N-representability conditions along a potential curve: starting from two C–C π bonds and one C–H σ bond of cis-hex-3-ene-1,5-diyne with its C6–H10 bond stretched to 1.20 Å

We compare three geometries.
A. cis-hex-3-ene-1,5-diyne (C₆H₄, SMILES C#C/C=C\C#C, with its heavy atoms numbered from the left), with its C6–H10 bond stretched from 1.05 to 1.20 Å. Bond lengths in Å: C3–C4 1.34.
B. cis-hex-3-ene-1,5-diyne, with its C6–H10 bond stretched from 1.05 to 2.10 Å. Bond lengths in Å: C3–C4 1.34; C5–C6 1.20.
C. cis-hex-3-ene-1,5-diyne, with its C6–H10 bond stretched from 1.05 to 2.55 Å. Bond lengths in Å: C3–C4 1.34; C5–C6 1.20.

We keep 6 electrons in 6 localized RHF/6-31G orbitals, and freeze the other 34. Filled in the mean field: 1 = σ(C6–H10), 2 = π(C3–C4), 3 = π(C5–C6). Empty: 4 = σ*(C6–H10), 5 = π*(C3–C4), 6 = π*(C5–C6).

H = Σ h_pq E_pq + ½ Σ (pq|rs)(E_pq E_rs − δ_qr E_ps), where E_pq = a_p†a_q + b_p†b_q, and a and b annihilate up and down electrons. Our bounds are for this finite model, defined by these rounded integrals, with h_pq = h_qp, (pq|rs) = (qp|rs) = (rs|pq) and all others zero. Repulsion integrals under 15 were replaced by their mean field. All energies are in millihartree. H leaves out the nuclear repulsion and the frozen electrons' energy, which change with the geometry, so only the gaps can be compared between geometries. Each integral is given at A/B/C.
h11 = −2324/−1840/−1721, h22 = −1575/−1553/−1544, h33 = −2016/−1927/−1902, h44 = −1553/−1574/−1517, h55 = −1259/−1223/−1216, h66 = −1697/−1591/−1563, h14 = −225/−299/−330, h23 = −32/−63/−63, h25 = 110/106/106, h26 = −90/−78/−75, h35 = −65/−52/−50, h36 = 120/77/68, h56 = 109/80/79
(11|11) = 652/485/445, (11|22) = 144/134/130, (11|33) = 359/312/301, (11|44) = 628/479/439, (11|55) = 146/135/132, (11|66) = 394/342/329, (22|22) = 437/437/437, (22|33) = 220/221/221, (22|44) = 139/126/121, (22|55) = 452/452/452, (22|66) = 229/227/226, (33|33) = 467/470/470, (33|44) = 345/286/267, (33|55) = 227/230/230, (33|66) = 477/479/479, (44|44) = 661/536/497, (44|55) = 141/128/123, (44|66) = 378/312/291, (55|55) = 490/490/490, (55|66) = 237/236/236, (66|66) = 511/511/511
(13|13) = 20/17/17, (14|14) = 162/172/184, (16|16) = 33/29/29, (25|25) = 132/132/132, (35|35) = 0/15/15, (36|36) = 135/136/136, (46|46) = 22/19/18
(11|14) = 23/44/52, (11|23) = −15/0/0, (11|25) = −18/−16/−15, (11|26) = 37/31/30, (11|35) = 35/29/27, (11|36) = −117/−93/−88, (22|14) = 18/24/27, (22|26) = −38/−38/−38, (22|35) = −35/−35/−36, (22|36) = 45/44/44, (33|14) = 83/103/112, (33|25) = −37/−37/−38, (33|26) = 39/38/38, (33|35) = 43/43/43, (33|56) = 0/15/16, (44|14) = −22/−31/−37, (44|23) = −15/0/0, (44|25) = −17/0/0, (44|26) = 35/28/25, (44|35) = 34/26/23, (44|36) = −112/−82/−73, (55|14) = 18/25/29, (55|26) = −41/−40/−40, (55|35) = −39/−39/−39, (55|36) = 48/48/48, (66|14) = 97/120/130, (66|25) = −40/−39/−39, (66|26) = 42/41/41, (66|35) = 43/43/44, (66|56) = 0/15/16
(13|16) = −24/−21/−21, (13|46) = −18/−17/−16, (14|26) = 0/0/15, (14|36) = −37/−44/−47, (16|34) = −18/−15/−15, (16|46) = 25/23/23, (23|25) = −23/−23/−23, (23|36) = 23/23/23, (25|56) = −27/−26/−26, (34|46) = −16/0/0, (36|56) = 24/24/24

We want one set of conditions that bounds the energy E of the lowest singlet well at all three geometries. Which are needed where? The variational 2-RDM (two-electron reduced density matrix) lower bound, or bootstrap, is a semidefinite program. Its unknowns are the one- and two-body moments (expectation values), and it minimizes ⟨H⟩ under conditions that the true state meets. The moments that it finds, the minimizer, need not be those of any state. They can be taken real, and averaged over spin rotations and the changes of orbitals' signs that leave H unchanged. We start with the sum rules ⟨N⟩ = 6, ⟨E_pq N⟩ = 6⟨E_pq⟩ and ⟨S²⟩ = 0, and with ⟨O†O⟩ ≥ 0 for every O that removes two electrons (the P condition), adds two (Q) or moves one (G). At each step we try further conditions, going on to larger ones, up to a limit, if none gains much. We shortlist them by their results, and from that list keep the cheapest that lowers the largest gap at least half as much as the best.

For orbital 1, say, α1 = a1†a1, β1 = b1†b1, α1′ = 1 − α1, n1 = E11, m1 = 2 − n1, S1 is its spin, and z1, s1 and d1 project on zero, single and double occupation. Numbers are computed in floating point unless they are called proved. Proved bounds are rounded outwards. Unproved energies and gains can be off by 1 in their last digit, as we round them so that they add up. Working uses the printed numbers, an expectation value given without working uses the unrounded moments, and a 0 may be a small number rounded.

The upper bounds come from trial states. Their main configurations are given as the number of electrons in each orbital, with their weights rounded down.
At A, the lowest singlet eigenvector is at −7489.936, with 222000 92.3%, 202020 3.2%, 220002 2.5%, 022200 1.0%, 121101 0.25%, 202011 0.10%.
At B, the lowest singlet eigenvector is at −6725.357, with 222000 82.5%, 022200 9.2%, 202020 2.9%, 220002 2.2%, 121101 1.0%, 122100 0.60%.
At C, the lowest singlet eigenvector is at −6554.623, with 222000 72.0%, 022200 17.5%, 202020 2.5%, 220002 2.0%, 122100 1.9%, 121101 1.6%.

Step 1. P, Q and G leave gaps of 3.765, 6.999 and 9.710.

We look at A. We show a few of the moments, rounded, in units of 10⁻⁴. We mostly pick ones that differ a lot from the trial state's, or that a test below depends on.
moment | meaning | trial state | minimizer
z1 | σ(C6–H10) empty | 113 | 139
m2m3 | holes in π(C3–C4) times holes in π(C5–C6) | 48 | 431
m2n6 | holes in π(C3–C4) times electrons in π*(C5–C6) | 72 | 430
m3n5 | holes in π(C5–C6) times electrons in π*(C3–C4) | 70 | 471
E41² | a pair from σ(C6–H10) to σ*(C6–H10) | −2087 | −2250
E63² | a pair from π(C5–C6) to π*(C5–C6) | −3210 | −3368
E13E64 | electrons from π(C5–C6) to σ(C6–H10) and from σ*(C6–H10) to π*(C5–C6) | 272 | 341
Against the trial state, the minimizer changes the terms of H that move no electrons by +6.20. Among the others, it saves most on moving a pair from σ(C6–H10) to σ*(C6–H10) (−2.64), then a pair from π(C5–C6) to π*(C5–C6) (−2.14), then a pair from σ(C6–H10) to π*(C5–C6) (−1.12).
With K = n4 + n5 + n6 electrons excited, ⟨K(K − 1)⟩/⟨K⟩ would be 1 for double excitations alone. It is 1.09 in the trial state and 1.71 in the minimizer, whose excitations come in larger bunches.

To find the numbered tests, we scan thousands of simple inequalities at the minimizer, and pick a few that it breaks, favouring short ones with a large estimated gain.

Erdahl's T2 condition is ⟨O†O + OO†⟩ ≥ 0 for any sum O of products of a creator followed by two annihilators. The three-body terms cancel.
(1) This tests the amplitude for moving two electrons from π(C5–C6) and σ*(C6–H10) to σ(C6–H10) and π*(C5–C6) with the T2 operators u = b1†a1b3, v = a4†a1a6 and w = b4†a1b6, writing (u,v) for ⟨u†v + vu†⟩.
(u,u) = ⟨α1β1′β3 + α1′β1β3′⟩ = ⟨½ m1 − z1 − ⅔ S1·S3⟩ = ½(281) − 139 − ⅔(−2) ≈ 2.8
(v,v) = ⟨α1α4′α6 + α1′α4α6′⟩ = ⟨½ n6 + ¼ m1n4 − ¼ m1n6 − ¼ n4n6 − ⅓ S1·S4 + ⅓ S1·S6 − ⅓ S4·S6⟩ = ½(649) + ¼(555) − ¼(149) − ¼(147) − ⅓(−1) + ⅓(1) − ⅓(−2) ≈ 391
(w,w) = ⟨α1β4′β6 + α1′β4β6′⟩ = ⟨½ n6 + ¼ m1n4 − ¼ m1n6 − ¼ n4n6 + ⅓ S1·S4 − ⅓ S1·S6 − ⅓ S4·S6⟩ = ½(649) + ¼(555) − ¼(149) − ¼(147) + ⅓(−1) − ⅓(1) − ⅓(−2) ≈ 389
(u,v) = ⟨a6†b1†b3a4⟩ = ⟨⅓ E13E64 + ⅙ E63E14⟩ = ⅓(341) + ⅙(−163) = 86.5
(u,w) = ⟨b1†b6†b4b3⟩ = ⟨⅙ E13E64 − ⅙ E63E14⟩ = ⅙(341) − ⅙(−163) = 84
(v,w) = ⟨a4†b6†b4a6⟩ = ⟨−⅔ S4·S6⟩ = −⅔(−2) ≈ 1.3
For O = 5u − v − w, (O,O) = 25(2.8) + 391 + 389 − 10(86.5) − 10(84) + 2(1.3) ≈ −852, which is impossible. The trial state gives 123.

We look at B.
moment | meaning | trial state | minimizer
d4 | σ*(C6–H10) doubly occupied | 996 | 1048
m1n4 | holes in σ(C6–H10) times electrons in σ*(C6–H10) | 4169 | 4407
m2n6 | holes in π(C3–C4) times electrons in π*(C5–C6) | 79 | 458
m3n4 | holes in π(C5–C6) times electrons in σ*(C6–H10) | 260 | 721
E63² | a pair from π(C5–C6) to π*(C5–C6) | −3219 | −3552
Against the trial state, the minimizer changes the terms of H that move no electrons by +12.47. Among the others, it saves most on moving a pair from π(C5–C6) to π*(C5–C6) (−4.52), then two electrons from σ(C6–H10) and π(C5–C6) to σ*(C6–H10) and π*(C5–C6) (−2.20), then a pair from σ(C6–H10) to π*(C5–C6) (−1.83).
⟨K(K − 1)⟩/⟨K⟩ is 1.54, against 1.17 in the trial state.

(2) X = n4 − m1, the electrons in σ(C6–H10) and σ*(C6–H10) less 2, takes integer values, so X² ≥ X.
⟨X⟩ = ⟨n4 − m1⟩ = 2387 − 2240 = 147
⟨X²⟩ = ⟨m1 + n4 + 2 z1 + 2 d4 − 2 m1n4⟩ = 2240 + 2387 + 2(1065) + 2(1048) − 2(4407) = 39
⟨½X(X − 1)⟩ = ½(39) − ½(147) = −54, which is impossible. The trial state gives 4.9.

We look at C.
moment | meaning | trial state | minimizer
d4 | σ*(C6–H10) doubly occupied | 1889 | 1825
m3n4 | holes in π(C5–C6) times electrons in σ*(C6–H10) | 459 | 1228
n4n5 | electrons in σ*(C6–H10) times electrons in π*(C3–C4) | 312 | 705
n5n6 | electrons in π*(C3–C4) times electrons in π*(C5–C6) | 71 | 630
E63² | a pair from π(C5–C6) to π*(C5–C6) | −3256 | −3641
Against the trial state, the minimizer changes the terms of H that move no electrons by +13.37. Among the others, it saves most on moving a pair from π(C5–C6) to π*(C5–C6) (−5.23), then two electrons from σ(C6–H10) and π(C5–C6) to σ*(C6–H10) and π*(C5–C6) (−3.56), then two electrons from σ(C6–H10) and π(C3–C4) to σ*(C6–H10) and π*(C5–C6) (−2.95).
⟨K(K − 1)⟩/⟨K⟩ is 1.51, against 1.18 in the trial state.

(3) An odd number of electrons in σ(C6–H10), π(C3–C4) and π*(C3–C4) leaves a net spin. With Y = m1 − m2 − 2 n4 + n5 + 1 and T = S1 + S2 − S5, Y + 2Tz is odd, so its square is at least 1, and averaging over rotations gives 3Y² + 4T² ≥ 3.
⟨Y²⟩ = ⟨1 + 3 m1 − m2 + 3 n5 + 2 z1 + 2 z2 + 8 d4 + 2 d5 − 2 m1m2 − 4 m1n4 + 2 m1n5 + 4 m2n4 − 2 m2n5 − 4 n4n5⟩ = 8292
⟨T²⟩ = ⟨¾ s1 + ¾ s2 + ¾ s5 + 2 S1·S2 − 2 S1·S5 − 2 S2·S5⟩ = 294
⟨3Y² + 4T² − 3⟩ = 3(8292) + 4(294) − 30000 = −3948, which is impossible. The trial state gives 393.

T1 is like T2, but for products of three annihilators.
(4) This tests a diagonal element of T1 on σ(C6–H10) and σ*(C6–H10), with u = a1a4b4.
(u,u) = ⟨α1α4β4 + α1′α4′β4′⟩ = ⟨½ m1 + d4 − ½ m1n4⟩ = ½(4076) + 1825 − ½(7940) = −107, which is impossible. The trial state gives 1.7.

T2′ extends T2 by letting each of its two squares add its own single annihilators, on any of the same orbitals, to O. Braces limit O to some orbitals. Three sets in braces give the orbitals for each of O's three factors. Doublet or quartet limits O to that spin.
A condition's cost is its number of Lagrange multipliers: one for an equation or inequality, and r(r + 1)/2 for each spin block with r rows, which makes 2034 for P, Q and G. Its gain is the rise in the bound when we add it and solve again.
To search for good orbitals for a type of condition, we estimate the gains of many choices at one geometry, solve with up to three of the most promising, and list the best at that geometry. Other candidates may just take the orbitals of a numbered test. In all we solve with 20 conditions, and list 10.
condition | cost | gain at A | gain at B | gain at C | largest gap
(2) alone | 1 | 0.000 | 0.477 | 1.159 | 8.551
(3) alone | 1 | 0.000 | 0.189 | 0.623 | 9.087
T1 on {1}{4}{4} | 1 | 0.000 | 0.359 | 0.690 | 9.020
(1) with any coefficients | 6 | 1.023 | 0.200 | 0.000 | 9.710
T2 on {5,6} | 39 | 0.034 | 0.057 | 0.000 | 9.710
T2 on {1,4}†{1}{3,6} | 46 | 1.080 | 0.908 | 0.711 | 8.999
T2′ on {2,3} | 81 | 0.003 | 0.234 | 0.200 | 9.510
quartet T2 on {1,3,6}†{1,3}{1,4,6} | 120 | 1.263 | 1.923 | 1.864 | 7.846
T1 on {1,3,4,6} | 220 | 2.171 | 3.233 | 3.789 | 5.921
T2 on {1,3,4} | 423 | 0.330 | 0.590 | 0.946 | 8.764
We keep T1 on {1,3,4,6}, and the gaps become 1.594, 3.766 and 5.921.

Step 2. The largest gap is at C.
moment | meaning | trial state | minimizer
z2 | π(C3–C4) empty | 350 | 382
m2m3 | holes in π(C3–C4) times holes in π(C5–C6) | 59 | 410
m2n6 | holes in π(C3–C4) times electrons in π*(C5–C6) | 90 | 566
E32 | an electron from π(C3–C4) to π(C5–C6) | 137 | 277
E41E63 | electrons from σ(C6–H10) to σ*(C6–H10) and from π(C5–C6) to π*(C5–C6) | 602 | 1039

(5) This tests the amplitude for moving an electron from π(C3–C4) to π(C5–C6) with the T2 operators u = b2†a2a3 and v = b3†a2a3.
(u,u) = ⟨α2β2′α3 + α2′β2α3′⟩ = ⟨½ m2 − z2 + ⅔ S2·S3⟩ = ½(864) − 382 + ⅔(−41) ≈ 22.7
(v,v) = ⟨α2α3β3′ + α2′α3′β3⟩ = ⟨½ m3 − z3 + ⅔ S2·S3⟩ = ½(1000) − 351 + ⅔(−41) ≈ 122
(u,v) = ⟨−b3†b2 + b3†b2α2′ + b3†b2α3′⟩ = ⟨−½ E32 + ½ m3E32 + ½ E32m2⟩ = −½(277) + ½(−5) + ½(40) = −121
For O = 2u + v, (O,O) = 4(22.7) + 122 + 4(−121) ≈ −271, which is impossible. The trial state gives 58.

(6) An odd number of electrons in π(C3–C4) and π*(C3–C4) leaves a net spin. With Y = m2 + 2 m3 − n5 − 2 n6 − 1 and T = S2 + S5, Y + 2Tz is odd, so 3Y² + 4T² ≥ 3.
⟨Y²⟩ = ⟨1 − m2 + 3 n5 + 8 n6 + 2 z2 + 8 z3 + 2 d5 + 8 d6 + 4 m2m3 − 2 m2n5 − 4 m2n6 − 4 m3n5 − 8 m3n6 + 4 n5n6⟩ = 10000 − 864 + 3(818) + 8(856) + 2(382) + 8(351) + 2(373) + 8(321) + 4(410) − 2(1513) − 4(566) − 4(363) − 8(1530) + 4(427) = 9690
⟨T²⟩ = ⟨¾ s2 + ¾ s5 + 2 S2·S5⟩ = ¾(99) + ¾(72) + 2(−4) ≈ 120
⟨3Y² + 4T² − 3⟩ = 3(9690) + 4(120) − 30000 = −450, which is impossible. The trial state gives 366. Mixing in 450/816 ≈ 55% of the trial state would repair it, so alone it can close at most that much of the gap.

We solve with 15 conditions, and list 7.
condition | cost | gain at A | gain at B | gain at C | largest gap
(6) alone | 1 | 0.000 | 0.000 | 0.080 | 5.841
(5) for every choice of orbitals | 30 | 0.175 | 0.340 | 0.330 | 5.591
quartet T2 on {2,3,5,6}†{1,6}{4,6} | 78 | 0.280 | 0.324 | 0.508 | 5.413
T2′ on {2,3} | 81 | 0.052 | 0.226 | 0.301 | 5.620
T1 on {2,3,5,6} | 220 | 1.034 | 1.604 | 1.912 | 4.009
T2 on {2,5,6} | 423 | 0.336 | 0.440 | 0.288 | 5.633
T2 on {2,3,5} | 423 | 0.200 | 0.379 | 0.572 | 5.349
We keep T1 on {2,3,5,6}, and the gaps become 0.560, 2.162 and 4.009.

Step 3. The largest gap is at C.
moment | meaning | trial state | minimizer
m2m3 | holes in π(C3–C4) times holes in π(C5–C6) | 59 | 364
m2n5 | holes in π(C3–C4) times electrons in π*(C3–C4) | 1391 | 1466
m3n5 | holes in π(C5–C6) times electrons in π*(C3–C4) | 93 | 371
m3n6 | holes in π(C5–C6) times electrons in π*(C5–C6) | 1325 | 1446
E41E62 | electrons from σ(C6–H10) to σ*(C6–H10) and from π(C3–C4) to π*(C5–C6) | −282 | −1412

(7) This tests the amplitude for moving two electrons from σ(C6–H10) and π(C3–C4) to σ*(C6–H10) and π*(C5–C6) with the T2 operators u = b4†a2a5, v = b6†a1a5 and w = b1†a5a6.
(u,u) = ⟨α2β4′α5 + α2′β4α5′⟩ = ⟨½ n5 + ¼ m2n4 − ¼ m2n5 − ¼ n4n5 + ⅓ S2·S4 + ⅓ S2·S5 + ⅓ S4·S5⟩ = 14
(v,v) = ⟨α1α5β6′ + α1′α5′β6⟩ = ⟨½ n5 − ¼ m1n5 + ¼ m1n6 − ¼ n5n6 + ⅓ S1·S5 + ⅓ S1·S6 + ⅓ S5·S6⟩ = 379
(w,w) = ⟨β1′α5α6 + β1α5′α6′⟩ = ⟨1 − ½ m1 − ½ n5 − ½ n6 + ¼ m1n5 + ¼ m1n6 + ¼ n5n6 + ⅓ S1·S5 + ⅓ S1·S6 + ⅓ S5·S6⟩ = 7365
(u,v) = ⟨−a2†b6†b4a1⟩ = ⟨−⅓ E21E64 − ⅙ E61E24⟩ = −45
(u,w) = ⟨a6†b4†b1a2⟩ = ⟨⅓ E41E62 + ⅙ E61E42⟩ = −445
(v,w) = ⟨a6†b6†b1a1⟩ = ⟨½ E61²⟩ = −120
For O = 18u + 2v + w, (O,O) = 324(14) + 4(379) + 7365 + 72(−45) + 36(−445) + 4(−120) = −6323, which is impossible. The trial state gives 8519. So alone it can close at most 6323/14842 ≈ 43% of the gap.

(8) This tests the amplitude for moving two electrons from π(C3–C4) and σ*(C6–H10) to σ(C6–H10) and π*(C5–C6) with the T1 operators u = a1a3a6, v = a3a4a6 and w = a2a3a4.
(u,u) = ⟨α1α3α6 + α1′α3′α6′⟩ = ⟨½ n6 + ¼ m1m3 − ¼ m1n6 − ¼ m3n6 + ⅓ S1·S3 + ⅓ S1·S6 + ⅓ S3·S6⟩ = 22
(v,v) = ⟨α3α4α6 + α3′α4′α6′⟩ = ⟨½ m3 − ¼ m3n4 − ¼ m3n6 + ¼ n4n6 + ⅓ S3·S4 + ⅓ S3·S6 + ⅓ S4·S6⟩ = 13
(w,w) = ⟨α2α3α4 + α2′α3′α4′⟩ = ⟨½ n4 + ¼ m2m3 − ¼ m2n4 − ¼ m3n4 + ⅓ S2·S3 + ⅓ S2·S4 + ⅓ S3·S4⟩ = 1927
(u,v) = ⟨a4†a1α3′ − a4†a1α6⟩ = ⟨⅙ E41m3 − ⅙ E41n6 + ⅙ E43E31 + ⅙ E61E46⟩ = 17
(u,w) = ⟨a1†a6†a4a2⟩ = ⟨⅙ E12E64 − ⅙ E62E14⟩ = −203
(v,w) = ⟨−a6†a2α3′ + a6†a2α4⟩ = ⟨−⅙ E62m3 + ⅙ E62n4 − ⅙ E63E32 − ⅙ E42E64⟩ = 50
For O = 11u − 9v + w, (O,O) = 121(22) + 81(13) + 1927 − 198(17) + 22(−203) − 18(50) = −3090, which is impossible. The trial state gives 2687. So alone it can close at most 3090/5777 ≈ 53% of the gap.

We can ask that a few orbitals have a positive reduced density matrix, with only the electron numbers and spins that the other orbitals can complete. Its higher moments are new unknowns, shared with any other condition on those orbitals.
We solve with 22 conditions, and list 11. From a long list like this one we also drop some at random, but never the best of all at that geometry.
condition | cost | gain at A | gain at B | gain at C | largest gap
(8) alone | 1 | 0.000 | 0.011 | 0.096 | 3.913
(7) alone | 1 | 0.000 | 0.000 | 0.035 | 3.974
(7) with any coefficients | 6 | 0.000 | 0.000 | 0.061 | 3.948
T1 on {1,2,3} | 37 | 0.000 | 0.000 | 0.000 | 4.009
T2 on {1,2} | 39 | 0.000 | 0.000 | 0.000 | 4.009
T2′ on {5,6} | 81 | 0.000 | 0.002 | 0.000 | 4.009
density matrices of {2,3,5}, {2,4,5} and {2,4,6} | 315 | 0.055 | 0.161 | 0.353 | 3.656
density matrices of {1,3,5}, {2,3,5}, {2,4,5} and {2,4,6} | 420 | 0.070 | 0.161 | 0.353 | 3.656
T1 on {1,4}{2,3,5,6}{2,3,5,6} | 606 | 0.090 | 0.803 | 1.755 | 2.254
T1 on {1,2,3,4,6} | 875 | 0.069 | 0.314 | 0.998 | 3.011
T2 on {2,3,6}†{4,6}{1,2,3,4} | 1266 | 0.003 | 0.130 | 0.635 | 3.374
We keep T1 on {1,4}{2,3,5,6}{2,3,5,6}, and the gaps become 0.470, 1.359 and 2.254.

Step 4. The largest gap is at C.
moment | meaning | trial state | minimizer
m2m3 | holes in π(C3–C4) times holes in π(C5–C6) | 59 | 279
m2n6 | holes in π(C3–C4) times electrons in π*(C5–C6) | 90 | 312
m3n5 | holes in π(C5–C6) times electrons in π*(C3–C4) | 93 | 300
E41E62 | electrons from σ(C6–H10) to σ*(C6–H10) and from π(C3–C4) to π*(C5–C6) | −282 | −836
E41E63 | electrons from σ(C6–H10) to σ*(C6–H10) and from π(C5–C6) to π*(C5–C6) | 602 | 777

We solve with 15 conditions, and list 8.
condition | cost | gain at A | gain at B | gain at C | largest gap
density matrices of {1,2,3}, {1,2,4}, {1,4,6} and {2,5,6} | 420 | 0.150 | 0.115 | 0.246 | 2.008
T2 on {1,4,6} | 423 | 0.046 | 0.000 | 0.003 | 2.251
T2′ on {1,4,6} | 606 | 0.046 | 0.004 | 0.016 | 2.238
T1 on {1,3,4,5,6} | 875 | 0.038 | 0.102 | 0.162 | 2.092
quartet T2 on {1,2,4,5,6} | 1275 | 0.084 | 0.053 | 0.144 | 2.110
density matrices of {1,2,4,6} and {2,3,5,6} | 1720 | 0.262 | 0.518 | 1.145 | 1.109
all of T1 | 2695 | 0.178 | 0.260 | 0.496 | 1.758
T2 on {1,2,3,4,6}†{1,3,4}{1,4,6} | 2950 | 0.139 | 0.144 | 0.344 | 1.910
We keep the density matrices of {1,2,4,6} and {2,3,5,6}, and the gaps become 0.208, 0.841 and 1.109.

The non-parallelity error, the largest gap less the smallest, has gone from 5.945 to 0.901. For comparison, P, Q and G would leave 0.292, 1.099 and 1.758 with all of T1 at a cost of 2695, or 0.018, 0.136 and 0.238 with all of T2′ at a cost of 30201.

For the conditions that we kept, the Lagrange multipliers write H as a constant plus terms with nonnegative expectation values (a sum-of-squares certificate, too long to print). Rounding them and the trial states, checking in exact arithmetic and rounding the result outwards proves −7490.145 ≤ E(A) ≤ −7489.935, −6726.199 ≤ E(B) ≤ −6725.357 and −6555.732 ≤ E(C) ≤ −6554.622.
Evaluating the certificate in the trial state shows where the remaining gap at C is, rounded so as to add up: 0.014 in P, 0.079 in Q, 0.497 in G, 0.031 in T1 on {1,3,4,6}, 0.274 in T1 on {1,4}{2,3,5,6}{2,3,5,6} and 0.214 in the density matrices of {1,2,4,6} and {2,3,5,6}. The other condition has under 0.001.